Metropolis dynamics of an Ising chain with second-neighbour coupling

Each site of an infinite chain has a spin + or −. A configuration's weight has a factor 2 for each pair of equal neighbours, 2 for each equal pair at distance 2 and 2 for each + spin. Each site flips at the rate min(1, new weight/old weight). Bound the generator's gap Δ in equilibrium.

All bounds are rounded outwards (lower ones down, upper ones up). The percentage width comes from the printed bounds, as does the percentage after “at least”, which is rounded down.

Minus the generator is H = Σhᵢ, where hᵢ flips site i (the dot), and is a projector times the sum g of its two rates:
context | + → − | − → + | g
++·++ | 1/32 | 1 | 33/32
++·+− ++·−+ +−·++ −+·++ | 1/8 | 1 | 9/8
++·−− +−·+− +−·−+ −+·+− −+·−+ −−·++ | 1/2 | 1 | 3/2
+−·−− −+·−− −−·+− −−·−+ | 1 | 1/2 | 3/2
−−·−− | 1 | 1/8 | 9/8

Path coupling gives Δ ≥ κ if a one-site difference between two copies always heals faster, by κ, than it spreads. It spreads to a neighbour at the difference of that neighbour's two flip rates. The worst contexts, one for each net rate:
context | healing rate | spreading rates at offsets −2,−1,1,2 | net
+−++·++−− | 33/32 | 3/8, 3/8, 3/8, 1/2 | −19/32
+−++·+−−− | 9/8 | 3/8, 3/8, 1/2, 1/2 | −5/8
−−++·++−− | 33/32 | 1/2, 3/8, 3/8, 1/2 | −23/32
+−−−·−−+− | 9/8 | 1/2, 3/8, 1/2, 1/2 | −3/4
−+−−·−−+− | 9/8 | 1/2, 1/2, 1/2, 1/2 | −7/8
So it fails.

On 2 free sites (in parentheses) between fixed ones, the slowest blocks of H are
++(++,+−,−+,−−)++: [[2,−1,−1,0], [−32,36,0,−4], [−32,0,36,−4], [0,−32,−32,64]]/32, characteristic polynomial x(8x − 9)(128x² − 408x + 273), eigenvalues 0, (51 − √417)/32, 9/8, (51 + √417)/32
++(++,+−,−+,−−)+− (and 1 more with this spectrum): [[5,−4,−1,0], [−32,36,0,−4], [−32,0,48,−16], [0,−32,−32,64]]/32, characteristic polynomial x(512x³ − 2448x² + 3522x − 1575), eigenvalues 0, 0.948, 1.26, 2.57
++(++,+−,−+,−−)−+ (and 3 more with this spectrum): [[2,−1,−1,0], [−8,12,0,−4], [−8,0,12,−4], [0,−8,−8,16]]/8, characteristic polynomial x(2x − 3)(8x² − 30x + 21), eigenvalues 0, (15 − √57)/8, 3/2, (15 + √57)/8
+−(++,+−,−+,−−)−+ (and 2 more with this spectrum): [[2,−1,−1,0], [−2,4,0,−2], [−2,0,4,−2], [0,−1,−1,2]]/2, eigenvalues 0, 1, 2, 3

On 3 free sites, the slowest blocks of H are
+−(+++,++−,+−+,+−−,−++,−+−,−−+,−−−)+− (and 2 more with this spectrum): [[3,−1,−1,0,−1,0,0,0], [−8,16,0,−4,0,−4,0,0], [−8,0,16,−4,0,0,−4,0], [0,−8,−8,24,0,0,0,−8], [−8,0,0,0,16,−4,−4,0], [0,−8,0,0,−8,24,0,−8], [0,0,−8,0,−8,0,24,−8], [0,0,0,−4,0,−4,−4,12]]/8, characteristic polynomial x(2x² − 10x + 11)²(16x³ − 110x² + 193x − 81), eigenvalues 0, 0.617, (5 − √3)/2 (×2), 1.87, (5 + √3)/2 (×2), …
+−(+++,++−,+−+,+−−,−++,−+−,−−+,−−−)−+ (and 4 more with this spectrum): [[6,−1,−4,0,−1,0,0,0], [−8,20,0,−8,0,−4,0,0], [−8,0,16,−4,0,0,−4,0], [0,−4,−8,20,0,0,0,−8], [−8,0,0,0,20,−4,−8,0], [0,−8,0,0,−8,24,0,−8], [0,0,−8,0,−4,0,20,−8], [0,0,0,−4,0,−1,−4,9]]/8, characteristic polynomial x(4x² − 20x + 23)(128x⁵ − 1520x⁴ + 6716x³ − 13620x² + 12427x − 3870), eigenvalues 0, 0.627, (5 − √2)/2, 1.80, 1.92, …

The transfer matrix on ++, +−, −+, −− is [[8,1,0,0], [0,0,4,2], [4,2,0,0], [0,0,2,4]]. From x⁴ − 12x³ + 24x² + 72x − 144 = 0 its top eigenvalue is 8.331, with left vector (1, 0.1399, 0.08268, 0.06460) and right (1, 0.3307, 0.5595, 0.2584). Unrounded, these give P(+++) = 0.86575, P(++−) = 0.03579, P(+−+) = 0.03388, P(+−−) = 0.00782, P(−++) = 0.03579, P(−+−) = 0.00592, P(−−+) = 0.00782, P(−−−) = 0.00723.

Upper bounds. A test function Σₓe^(ikx)uₓ gives Δ ≤ f/S, its Dirichlet form over its variance, per site. Below, [w] is 1 where the string w occurs and 0 elsewhere. For u = spin at k = 0, f sums probability × rate × |change|² over one direction of each move that contributes: +(−→+)+ 0.0339 × 1 × 4; ++(−→+)− 0.00671 × 1 × 4; −+(−→+)−+ 0.000577 × 1 × 4; −+(−→+)−− 0.000533 × 1/2 × 4; +−(−→+)+ 0.00407 × 1 × 4; +−(−→+)−+ 0.00195 × 1 × 4; +−(−→+)−− 0.00180 × 1/2 × 4; −−(−→+)++ 0.00322 × 1 × 4; −−(−→+)+− 0.000533 × 1/2 × 4; −−(−→+)−+ 0.00180 × 1/2 × 4; −−(−→+)−− 0.00167 × 1/8 × 4. S is the Fourier sum of the covariances at all distances, and both come from unrounded values. The best few distinct bounds from each length of string, with k the best multiple of π/2 or π/3 for each u:
u | mean | covariance at distance 0, 1, … | k | S | f | Δ ≤
spin | 0.886 | 0.214, 0.0473, 0.0397 | 0 | 0.456 | 0.212 | 0.465
[++] | 0.902 | 0.0888, 0.0530, 0.0186 | 0 | 0.2731 | 0.1506 | 0.552
[−−] | 0.0151 | 0.0148, 0.00700, 0.00324 | 0 | 0.04197 | 0.03097 | 0.738
[+++] | 0.866 | 0.116, 0.0819, 0.0489 | 0 | 0.4499 | 0.2717 | 0.604
[−−−] | 0.00723 | 0.00717, 0.00342, 0.00161 | 0 | 0.020268 | 0.018022 | 0.890
[++++] | 0.831 | 0.140, 0.107, 0.0755, 0.0451 | 0 | 0.662 | 0.430 | 0.650
Optimizing u on 3, 4, 5, 7, 9 sites (4, 8, 16, 64, 256 parameters, 0.4 s) gives Δ ≤ 0.456, 0.443, 0.437, 0.432, 0.431 at k = 0.

Lower bounds. Let εₘ be the least nonzero level of m consecutive terms with the worst fixed boundary. Terms more than 2 apart commute, so their products are ≥ 0, and ‖h‖ ≤ 3/2. Squaring the block and adding its translates, as Knabe did, then gives Δ ≥ (mεₘ − 2² × 3/2)/(m − 2), which no length below makes positive. More flexibly, a semidefinite program makes Σᵢⱼhᵢhⱼ/(m − |i − j|) − γΣhᵢ/m + Y⊗1 − 1⊗Y ≥ 0 on the block, where Y acts on the excited states of m − 1 terms, within each class of strings that they connect. Over all translates Y cancels and only distant products are missing, so H² ≥ γH and Δ ≥ γ.
m | largest matrix | εₘ ≥ | that boundary | unknowns in Y | γ | seconds
3 | 8 | 0.6174 | +−…+− | 96 | 0.0646 | 0.06
4 | 16 | 0.4215 | +−…−+ | 448 | 0.158 | 0.1
5 | 32 | 0.3217 | −−…−− | 1920 | 0.232 | 2
6 | 64 | 0.2758 | −−…−− | 7936 | 0.298 | 92
7 | 128 | 0.2584 | −−…−− | – | not run | 0.2
8 | 256 | 0.2560 | −−…−− | – | not run | 0.5

What mattered at m = 5. Each version of that inequality is limited by a worst block state (uncertified), whose products at distance 0, 1, … add up to about the best γ, in units of its energy. With Y = 0 it has 12.2, 22.2, 31.2, 22.2, 12.2% of its energy on successive terms, whereas Y forces equal shares.
version | % of its energy in the leading contexts | products by distance | γ
Y = 0 | −−·−−: 23, ++·−−: 13, −−·++: 13, −+·+−: 9, the rest: 42 | 1.376, −0.789, −0.703, 0.005, 0.003 | none
no products beyond distance 2 | −−·−−: 18, ++·−−: 12, −−·++: 12, +−·−−: 8, the rest: 50 | 1.3674, −0.6784, −0.5978 | 0.0911
full | ++·−−: 13, −−·++: 13, −−·−−: 13, +−·−−: 8, the rest: 53 | 1.351, −0.637, −0.548, 0.039, 0.028 | 0.232

So 0.298 ≤ Δ ≤ 0.431, a width of 31% of the upper bound. The level ε₈ ≤ 0.2561, with 4, 9, 16, 21, 21, 16, 9, 4% of its energy on successive terms, lies at least 14% below Δ: the ends put it inside the bulk gap.